LiB⁷⁺ at a bond length of 0.5: bounding the mean distance from the nucleus of charge 5 from both sides by a moment bootstrap

An electron moves around two fixed nuclei on the z axis: A, of charge 5, at z = −0.25, and B, of charge 3, at z = 0.25. The boron nucleus is A, not B. The electron's distances are a from A and b from B. E is the ground-state energy. In atomic units, without the constant Coulomb energy between A and B,
  H = −∇²/2 + V, with V = −5/a − 3/b.
Take it as known from a trial state that E ≤ −18.9173. The trial state's other means are not bounds, however. The task is to bound the mean distance from the nucleus of charge 5 in the exact state, without a basis set.

Use the prolate spheroidal coordinates λ = 2(a + b) and μ = 2(a − b), and let p = λ² − μ², so that λ ≥ 1, −1 ≤ μ ≤ 1 and V = 8μ/p − 32λ/p. The lowest state is unique and has no nodes, so it is a function of λ and μ. With Δ = ∇²,
  |∇λ|² = 16(λ² − 1)/p, |∇μ|² = 16(1 − μ²)/p, ∇λ·∇μ = 0, Δλ = 32λ/p, Δμ = −32μ/p.
The quantity to bound is the mean of O = λ/4 + μ/4. In the trial state, which comes from a large variational calculation, this mean is about 0.310 (computed).

Let ψ be the lowest state, ⟨X⟩ the mean of X with weight |ψ|², and g = ∇ ln ψ. For any function f, ⟨f(H − E)⟩ = 0, which after integrating by parts reads
  ⟨f|g|²/2 + f(V − E) − Δf/4⟩ = 0.
For any vector field Y, integrating by parts gives
  ⟨Y·g + div Y/2⟩ = 0,
where div(h∇v) = ∇h·∇v + hΔv. Here Y and ∇f must stay bounded near the charges, have no jumps, and grow at most like a power, so that no boundary term is left. The bootstrap keeps a few of these identities, forgets that they come from a wave function, and allows any probability distribution of the configuration and of g that satisfies them. The bound is the most extreme mean of any allowed distribution. An identity that this distribution already satisfies can't improve it alone. One that it violates may not either, if other distributions tie with it. To prove a bound, add the identities with multipliers, so that f and Y become sums. Completing the square in g gives
  ⟨f(V − E) − Δf/4 + div Y/2 − |Y|²/(2f)⟩ ≤ 0, provided that f ≥ 0.
As f ≥ 0, this stays true with E raised to −18.9173. Call the function in these brackets U. Then if O + U ≥ C everywhere, ⟨O⟩ ≥ C, and if O − U ≤ C everywhere, ⟨O⟩ ≤ C. “Proved” means that this was verified rigorously for all configurations by Bernstein subdivision. Proved bounds are rounded outwards. Limits are for ε → 0⁺, and a vanishing probability can still add to a mean that is large there. The distributions are rounded, so they meet even the kept identities only to within about 3% of their terms.

Each round scans a list of 26 simple identities for single additions, taking each f with its matching Y. It also looks for groups, by adding all the identities up to some degree and, if they gain, dropping the least useful in turn. It sets aside additions that gain too little, are numerically doubtful, or would bring more than 6 new identities or 14 in all. Of the rest it keeps the one with the largest estimate of ln(old gap/new gap)/(n + 1), even if another has a better bound. Here n is the number of identities added, and the gap is to the trial state's mean of O. Any other additions shown are picked afterwards, and only if their bounds are worse and don't nearly tie. The tests on the distributions also come afterwards, and play no part in the choice.

First the lower bound. Start with (1) and (2):
  (1) f = 1: ⟨|g|²⟩/2 + 8⟨μ/p⟩ − 32⟨λ/p⟩ − E = 0.
  (2) Y = ∇λ: ⟨∇λ·g⟩ + 16⟨λ/p⟩ = 0.
With f = 0.0002 and Y = 0.001∇λ, ⟨O⟩ ≥ 0.02 is proved.

Round 1. Some of the candidate identities:
  (3) f = μ: ⟨μ|g|²⟩/2 + 8⟨μ/p⟩ − 32⟨λμ/p⟩ + 8⟨μ²/p⟩ − E⟨μ⟩ = 0.
  (4) Y = μ∇λ: ⟨μ∇λ·g⟩ + 16⟨λμ/p⟩ = 0.
  (5) Y = λ∇μ: ⟨λ∇μ·g⟩ − 16⟨λμ/p⟩ = 0.
  (6) Y = μ∇μ: ⟨μ∇μ·g⟩ + 8⟨1/p⟩ − 24⟨μ²/p⟩ = 0.
Adding identities to those kept so far would give (computed):
  (3) and (4): ⟨O⟩ ≥ 0.035
  (6): ⟨O⟩ ≥ 0.116
  (3), (4), (5) and (6): ⟨O⟩ ≥ 0.230
  (4): no gain (meaning under about 1% of what is left to gain)
  (5): ⟨O⟩ ≥ 0.093
Keep (3), (4), (5) and (6). Leaving one of them out would give, for example (computed):
  (3), (4) and (5) alone: ⟨O⟩ ≥ 0.163
  (3), (4) and (6) alone: ⟨O⟩ ≥ 0.142
With f = 0.0408 − 0.034μ and Y = (0.0644 − 0.044μ)∇λ + (0.026λ − 0.04μ)∇μ, ⟨O⟩ ≥ 0.227 is proved.
The allowed distribution with the smallest ⟨O⟩ is about this one (computed), which no wave function has:
  probability 0.74 at λ = 1.4, μ = −0.5 (0.23 from A), with g = −1.49∇λ − 0.976∇μ
  probability 0.16 at λ = 1.37, μ = −1 (on the axis, 0.093 from A), with g = −1.45∇λ − 1.01∇μ
  probability 0.09 at λ = 1.22, μ = 0.65 (0.14 from B), with g = −1.91∇λ − 0.31∇μ
  probability 0.01 at λ = 1.4, μ = 1 (on the axis, 0.10 from B), with g = −3∇λ + 0.53∇μ

Round 2. Some of the candidate identities, tested on this distribution with E = −18.9173:
  (7) f = λ: ⟨λ|g|²⟩/2 − 8⟨λ/p⟩ − 32⟨λ²/p⟩ + 8⟨λμ/p⟩ − E⟨λ⟩ = 0.
    Here the left side is 20.0 − 7.8 − 42.8 − 3.8 + 26.1 ≈ −8.3.
  (8) Y = λ∇λ: ⟨λ∇λ·g⟩ + 24⟨λ²/p⟩ − 8⟨1/p⟩ = 0.
    Here the left side is −21.2 + 32.1 − 5.7 ≈ 5.2.
  (9) Y = ∇μ: ⟨∇μ·g⟩ − 16⟨μ/p⟩ = 0.
    Here the left side is −5.31 + 5.34 ≈ 0.03.
Adding identities to those kept so far would give (computed):
  (7) and (8): ⟨O⟩ ≥ 0.260
  (9): no gain
Keep (7) and (8). Leaving one of them out would give, for example (computed):
  (7) alone: no gain
With f = 0.0423 + 0.0063λ − 0.034μ and Y = (0.06 + 0.017λ − 0.044μ)∇λ + (0.03λ − 0.045μ)∇μ, ⟨O⟩ ≥ 0.257 is proved.
The allowed distribution with the smallest ⟨O⟩ is about this one (computed), which no wave function has:
  probability 0.82 at λ = 1.4, μ = −0.71 (0.17 from A), with g = −1.53∇λ − 0.983∇μ
  probability 0.1 at λ = 1.03, μ = 0.65 (0.095 from B), with g = −1.83∇λ − 0.062∇μ
  probability 0.08 at λ = 1.83, μ = 1 (on the axis, 0.21 from B), with g = −2.38∇λ − 0.5∇μ
  probability 0.077ε at λ = 1/ε + 1, μ = 1 (far away, on the axis, on the side of B), with g = −2.7∇λ − 4.76∇μ

Round 3. Some of the candidate identities, tested on this distribution with E = −18.9173:
  (9) as above.
    Here the left side is −4.48 + 4.22 ≈ −0.26.
  (10) Y = μ²∇μ: ⟨μ²∇μ·g⟩ + 16⟨μ/p⟩ − 32⟨μ³/p⟩ = 0.
    Here the left side is −2.25 − 4.22 + 3.98 ≈ −2.49.
  (11) f = λ²: ⟨λ²|g|²⟩/2 + 8⟨1/p⟩ − 24⟨λ²/p⟩ − 32⟨λ³/p⟩ + 8⟨λ²μ/p⟩ − E⟨λ²⟩ = 0.
    Here the left side tends to +∞.
  (12) Y = λμ∇λ: ⟨λμ∇λ·g⟩ + 24⟨λ²μ/p⟩ − 8⟨μ/p⟩ = 0.
    Here the left side is 4.1 − 13.5 + 2.1 ≈ −7.3.
  (13) f = λμ: ⟨λμ|g|²⟩/2 + 8⟨λμ²/p⟩ − 32⟨λ²μ/p⟩ − E⟨λμ⟩ = 0.
    Here the left side is −0.9 + 4.2 + 18.0 − 9.9 ≈ 11.4.
Adding identities to those kept so far would give (computed):
  (12) and (13): ⟨O⟩ ≥ 0.266
  (9): ⟨O⟩ ≥ 0.263
  (10): ⟨O⟩ ≥ 0.267
  (9), (10), (11) and (12): ⟨O⟩ ≥ 0.295
Keep (9), (10), (11) and (12). Leaving one of them out would give, for example (computed):
  (9), (10) and (11) alone: ⟨O⟩ ≥ 0.288
  (9), (10) and (12) alone: ⟨O⟩ ≥ 0.267
With f = 0.13743 − 0.0257λ − 0.04074μ + 0.0024λ² and Y = (0.16796 − 0.01λ − 0.0397μ − 0.004λμ)∇λ + (0.09 − 0.009λ − 0.084μ − 0.01μ²)∇μ, ⟨O⟩ ≥ 0.2948 is proved.
The allowed distribution with the smallest ⟨O⟩ is about this one (computed), which no wave function has:
  probability 0.706 at λ = 1.4, μ = −0.48 (0.23 from A), with g = −1.4∇λ − 0.918∇μ
  probability 0.13 at λ = 2.7, μ = −1 (on the axis, 0.43 from A), with g = −1.52∇λ − 1.11∇μ
  probability 0.079 at λ = 2.14, μ = 0.78 (0.34 from B), with g = −1.77∇λ + 0.014∇μ
  probability 0.046 at λ = 1, μ = 0.66 (between A and B, 0.085 from B), with g = −1.48∇λ − 0.24∇μ
  probability 0.039 at λ = 1.12, μ = −1 (on the axis, 0.030 from A), with g = −1.32∇λ − 1.01∇μ

Round 4. Some of the candidate identities, tested on this distribution with E = −18.9173:
  (14) f = μ³: ⟨μ³|g|²⟩/2 − 24⟨μ/p⟩ + 48⟨μ³/p⟩ − 32⟨λμ³/p⟩ + 8⟨μ⁴/p⟩ − E⟨μ³⟩ = 0.
    Here the left side is −3.01 + 7.21 − 8.94 + 7.91 + 1.75 − 3.71 ≈ 1.21.
  (15) Y = λ²∇λ: ⟨λ²∇λ·g⟩ + 32⟨λ³/p⟩ − 16⟨λ/p⟩ = 0.
    Here the left side is −50.5 + 64.6 − 14.8 ≈ −0.7.
  (16) Y = μ³∇λ: ⟨μ³∇λ·g⟩ + 16⟨λμ³/p⟩ = 0.
    Here the left side is 4.00 − 3.95 ≈ 0.05.
  (17) Y = μ²∇λ: ⟨μ²∇λ·g⟩ + 16⟨λμ²/p⟩ = 0.
    Here the left side is −7.23 + 6.73 ≈ −0.50.
Adding identities to those kept so far would give (computed):
  (15): ⟨O⟩ ≥ 0.2962
  (14) and (16): ⟨O⟩ ≥ 0.2981
  (17): ⟨O⟩ ≥ 0.2961
Keep (14) and (16). Leaving one of them out would give, for example (computed):
  (14) alone: ⟨O⟩ ≥ 0.2964
  (16) alone: no gain
With f = 0.15326 − 0.028λ − 0.0298μ + 0.0025λ² + 0.004μ³ and Y = (0.1883 − 0.012λ − 0.0239μ − 0.0036λμ + 0.006μ³)∇λ + (0.11 − 0.013λ − 0.085μ − 0.016μ²)∇μ, ⟨O⟩ ≥ 0.2977 is proved.

Now the upper bound. Start with (1) and (2).
No bound is found with these alone, so the search first adds (6) and (7).
With f = 0.0377 + 0.014λ and Y = 0.08∇λ − 0.06μ∇μ, ⟨O⟩ ≤ 0.495 is proved.
The allowed distribution with the largest ⟨O⟩ is about this one (computed), which no wave function has:
  probability 0.75 at λ = 1.9, μ = 0.6 (0.33 from B), with g = −1.24∇λ + 0.56∇μ
  probability 0.25 at λ = 1.11, μ = −0.77 (0.085 from A), with g = −1.5∇λ − 0.868∇μ

Round 1. Some of the candidate identities, tested on this distribution with E = −18.9173:
  (8) as above.
    Here the left side is −25.1 + 31.6 − 5.0 ≈ 1.5.
  (9) as above.
    Here the left side is −0.89 + 2.60 ≈ 1.71.
  (5) as above.
    Here the left side is 0.06 + 1.14 ≈ 1.20.
  (3) as above.
    Here the left side is 2.67 − 1.30 + 2.28 + 2.52 + 4.87 ≈ 11.04.
  (4) as above.
    Here the left side is −5.49 − 1.14 ≈ −6.63.
Adding identities to those kept so far would give (computed):
  (9): ⟨O⟩ ≤ 0.481
  (5): ⟨O⟩ ≤ 0.490
  (3) and (8): ⟨O⟩ ≤ 0.374
  (4): ⟨O⟩ ≤ 0.444
Keep (3) and (8). Leaving one of them out would give, for example (computed):
  (8) alone: ⟨O⟩ ≤ 0.450
  (3) alone: ⟨O⟩ ≤ 0.421
With f = 0.0112 + 0.0202λ + 0.009μ and Y = (0.028 + 0.018λ)∇λ − 0.033μ∇μ, ⟨O⟩ ≤ 0.376 is proved.
The allowed distribution with the largest ⟨O⟩ is about this one (computed), which no wave function has:
  probability 0.61 at λ = 1.43, μ = −0.77 (0.17 from A), with g = −1.62∇λ − 0.766∇μ
  probability 0.24 at λ = 1.1, μ = 0.48 (0.16 from B), with g = −1.27∇λ + 0.42∇μ
  probability 0.15 at λ = 3.1, μ = 1 (on the axis, 0.53 from B), with g = −1.01∇λ + 0.398∇μ
  probability 0.1ε at λ = 1/ε + 1, μ = 1 (far away, on the axis, on the side of B), with g = −0.891∇λ

Round 2. Some of the candidate identities, tested on this distribution with E = −18.9173:
  (9) as above.
    Here the left side is −0.83 + 3.02 ≈ 2.19.
  (4) as above.
    Here the left side is 5.84 − 4.47 ≈ 1.37.
  (10) as above.
    Here the left side is −0.95 − 3.02 + 4.71 ≈ 0.74.
  (18) f = μ²: ⟨μ²|g|²⟩/2 − 8⟨1/p⟩ + 24⟨μ²/p⟩ − 32⟨λμ²/p⟩ + 8⟨μ³/p⟩ − E⟨μ²⟩ = 0.
    Here the left side is 7.4 − 5.5 + 7.8 − 15.1 − 1.2 + 10.7 ≈ 4.1.
  (5) as above.
    Here the left side is −1.60 + 4.47 ≈ 2.87.
Adding identities to those kept so far would give (computed):
  (9): ⟨O⟩ ≤ 0.366
  (4), (9), (10) and (18): ⟨O⟩ ≤ 0.333
  (5): ⟨O⟩ ≤ 0.367
  (4): ⟨O⟩ ≤ 0.369
Keep (4), (9), (10) and (18). Leaving one of them out would give, for example (computed):
  (4), (9) and (10) alone: ⟨O⟩ ≤ 0.348
  (4), (9) and (18) alone: ⟨O⟩ ≤ 0.350
With f = 0.0312 + 0.02296λ + 0.029μ + 0.005μ² and Y = (0.0571 + 0.023λ + 0.027μ)∇λ + (0.03 − 0.033μ − 0.017μ²)∇μ, ⟨O⟩ ≤ 0.334 is proved.
The allowed distribution with the largest ⟨O⟩ is about this one (computed), which no wave function has:
  probability 0.42 at λ = 1.81, μ = −0.22 (0.40 from A), with g = −1.39∇λ − 0.547∇μ
  probability 0.22 at λ = 1.52, μ = −1 (on the axis, 0.13 from A), with g = −1.55∇λ − 1.09∇μ
  probability 0.13 at λ = 1.42, μ = 0.78 (0.16 from B), with g = −1.24∇λ + 0.068∇μ
  probability 0.12 at λ = 1.13, μ = −0.52 (0.15 from A), with g = −1.59∇λ − 0.98∇μ
  probability 0.11 at λ = 1, μ = −0.53 (between A and B, 0.12 from A), with g = −1.64∇λ − 1.06∇μ
  probability 0.15ε at λ = 1/ε + 1, μ = 0 (far away, in the midplane), with g = −∇λ

Round 3. Some of the candidate identities, tested on this distribution with E = −18.9173:
  (13) as above.
    Here the left side is −8.4 + 3.4 + 15.9 − 9.2 ≈ 1.7.
  (12) as above.
    Here the left side is 9.3 − 11.9 + 2.1 ≈ −0.5.
  (11) as above.
    Here the left side tends to +∞.
  (15) as above.
    Here the left side tends to −∞.
  (19) Y = λ²∇μ: ⟨λ²∇μ·g⟩ − 16⟨λ²μ/p⟩ = 0.
    Here the left side is −7.08 + 7.95 ≈ 0.87.
  (5) as above.
    Here the left side is −5.31 + 5.69 ≈ 0.38.
  (17) as above.
    Here the left side is −7.13 + 6.81 ≈ −0.32.
Adding identities to those kept so far would give (computed):
  (11), (12), (13) and (15): ⟨O⟩ ≤ 0.3210
  (19): ⟨O⟩ ≤ 0.3319
  (5): ⟨O⟩ ≤ 0.3306
  (17): ⟨O⟩ ≤ 0.3328
Keep (11), (12), (13) and (15). Leaving one of them out would give, for example (computed):
  (11), (12) and (13) alone: ⟨O⟩ ≤ 0.3234
  (11), (13) and (15) alone: ⟨O⟩ ≤ 0.3254
With f = 0.03352 + 0.00966λ + 0.02082μ + 0.0049λ² + 0.009λμ + 0.0023μ² and Y = (0.0512 + 0.0106λ + 0.02μ + 0.007λ² + 0.015λμ)∇λ + (0.029 − 0.0265μ − 0.02μ²)∇μ, ⟨O⟩ ≤ 0.3216 is proved.

Together, 0.2977 ≤ ⟨O⟩ ≤ 0.3216.